One electron in Si₄H₄⁵⁹⁺, with neighbouring nuclei 1.2 bohr apart

Nuclei of charges 14, 14, 14, 14, 1, 1, 1 and 1 are fixed on one and then the other inscribed tetrahedron of a cube of edge 1.2 bohr. In atomic units and in the continuum, an electron has h = −∇²/2 − Σ Zₖ/rₖ. Bound its lowest level E.

Final and intermediate bounds are rounded outwards (lower ones down, upper ones up), with their coefficients rounded in the safe direction and distances between nuclei down. Gaps come from the printed bounds.

1. The united atom. With kinetic shares 7/30, 7/30, 7/30, 7/30, 1/60, 1/60, 1/60, 1/60, h is an average of atoms of charge 60, so E ≥ −60²/2 = −1800.

2. A ball around each nucleus. For any vector field F, −∇² ≥ div F − F². Take F outward, of size Z(1 − x²) with x = r/a, in disjoint balls of radius a, and zero outside. In a ball that leaves the potential −W, with W ≤ Z²(1 − x²)²/2 + 2Zx/a + Σ Zₖ/(dₖ − ax), summed over the other nuclei at distances dₖ. That sum is convex, so it lies below its chord. The resulting quartic is convex for x ≥ 0.6, and below that x² − x⁴/2 ≥ 0.82x². Outside the balls the attraction is harmonic, so it peaks on a surface, where it's below W. Hence E ≥ −max W.
Nuclei 1, 2, 3 and 4, a = 0.72: the chord runs from 3/1.2 + 42/1.697 + 1/2.078 ≤ 27.74 to 3/0.48 + 42/0.977 + 1/1.358 ≤ 49.98, so
W ≤ 125.74 + 61.13x − 196x² + 98x⁴ ≤ max(125.74 + 61.13²/(4·160.72), 88.87) ≤ 131.6.
Nuclei 5, 6, 7 and 8, a = 0.48: the chord runs from 42/1.2 + 3/1.697 + 14/2.078 ≤ 43.51 to 42/0.72 + 3/1.217 + 14/1.598 ≤ 69.56, so
W ≤ 44.01 + 30.22x − x² + x⁴/2 ≤ max(44.01 + 0.6·30.22 − 0.36·0.82, 73.73) ≤ 73.8.
So E ≥ −131.6.

3. A trial state. Put e^(−s) at nucleus 1, with s = 14r. Its kinetic energy is (1/2)·14², and its potential is 14·v(s), with v = 1/s − (1/s + 1)e^(−2s).
Charge 14 at the centre: v = 1.
Charge 3 at distance 1.2: s = 16.8 and v ≥ 0.059523.
Charge 42 at distance 1.2√2: s ≤ 23.759 and v ≥ 0.042089.
Charge 1 at distance 1.2√3: s ≤ 29.099 and v ≥ 0.034365.
So E ≤ (1/2)·14² − 14·(14 + 3·0.059523 + 42·0.042089 + 0.034365) ≤ −125.7.

Result: −131.6 ≤ E ≤ −125.7. Relative to the trial state's total binding, 125.7, the gaps are 1332% (united atom) and 4.7% (balls). The nuclei repel by 168/1.2 + 1182/(1.2√2) + 56/(1.2√3) ≥ 863.4, so the total is at least 731.8, above the −98 of separated nuclei.

Second case. Nuclei of charges 14, 14, 14, 14, 1, 1, 1 and 1 are fixed on one and then the other inscribed tetrahedron of a cube of edge 1.65 bohr.

1. The united atom. As in the last case.

2. A ball around each nucleus.
Nuclei 1, 2, 3 and 4, a = 0.9075: the chord runs from 3/1.65 + 42/2.333 + 1/2.857 ≤ 20.18 to 3/0.7425 + 42/1.4255 + 1/1.9495 ≤ 34.02, so
W ≤ 118.18 + 44.70x − 196x² + 98x⁴ ≤ max(118.18 + 44.70²/(4·160.72), 64.88) ≤ 121.3.
Nuclei 5, 6, 7 and 8, a = 0.7425: the chord runs from 42/1.65 + 3/2.333 + 14/2.857 ≤ 31.65 to 42/0.9075 + 3/1.5905 + 14/2.1145 ≤ 54.79, so
W ≤ 32.15 + 25.84x − x² + x⁴/2 ≤ max(32.15 + 0.6·25.84 − 0.36·0.82, 57.49) ≤ 57.5.
So E ≥ −121.3.

3. A trial state. Put e^(−s) at nucleus 1, with s = 14r. Its kinetic energy is (1/2)·14², and its potential is 14·v(s), with v = 1/s − (1/s + 1)e^(−2s).
Charge 14 at the centre: v = 1.
Charge 3 at distance 1.65: s = 23.1 and v ≥ 0.043290.
Charge 42 at distance 1.65√2: s ≤ 32.669 and v ≥ 0.030610.
Charge 1 at distance 1.65√3: s ≤ 40.011 and v ≥ 0.024993.
So E ≤ (1/2)·14² − 14·(14 + 3·0.043290 + 42·0.030610 + 0.024993) ≤ −118.1.

Result: −121.3 ≤ E ≤ −118.1. Relative to the trial state's total binding, 118.1, the gaps are 1424% (united atom) and 2.7% (balls). The nuclei repel by 168/1.65 + 1182/(1.65√2) + 56/(1.65√3) ≥ 627.9, so the total is at least 506.6, above the −98 of separated nuclei.

Third case. Nuclei of charges 14, 14, 14, 14, 1, 1, 1 and 1 are fixed on one and then the other inscribed tetrahedron of a cube of edge 3 bohr.

1. The united atom. As in the last case.

2. A ball around each nucleus.
Nuclei 1, 2, 3 and 4, a = 1.5: the chord runs from 3/3 + 42/4.242 + 1/5.196 ≤ 11.10 to 3/1.5 + 42/2.742 + 1/3.696 ≤ 17.59, so
W ≤ 109.1 + 25.16x − 196x² + 98x⁴ ≤ max(109.1 + 25.16²/(4·160.72), 36.26) ≤ 110.1.
Nuclei 5, 6, 7 and 8, a = 1.5: the chord runs from 42/3 + 3/4.242 + 14/5.196 ≤ 17.41 to 42/1.5 + 3/2.742 + 14/3.696 ≤ 32.89, so
W ≤ 17.91 + 16.82x − x² + x⁴/2 ≤ max(17.91 + 0.6·16.82 − 0.36·0.82, 34.23) ≤ 34.3.
So E ≥ −110.1.

3. A trial state. Put e^(−s) at nucleus 1, with s = 14r. Its kinetic energy is (1/2)·14², and its potential is 14·v(s), with v = 1/s − (1/s + 1)e^(−2s).
Charge 14 at the centre: v = 1.
Charge 3 at distance 3: s = 42 and v ≥ 0.023809.
Charge 42 at distance 3√2: s ≤ 59.397 and v ≥ 0.016835.
Charge 1 at distance 3√3: s ≤ 72.747 and v ≥ 0.013746.
So E ≤ (1/2)·14² − 14·(14 + 3·0.023809 + 42·0.016835 + 0.013746) ≤ −109.0.

Result: −110.1 ≤ E ≤ −109.0. Relative to the trial state's total binding, 109.0, the gaps are 1551% (united atom) and 1.0% (balls). A Gaussian basis gives −109.1 (uncertified), 1 above the lower bound and 0.1 below the upper. The nuclei repel by 168/3 + 1182/(3√2) + 56/(3√3) ≥ 345.3, so the total is at least 235.2, above the −98 of separated nuclei.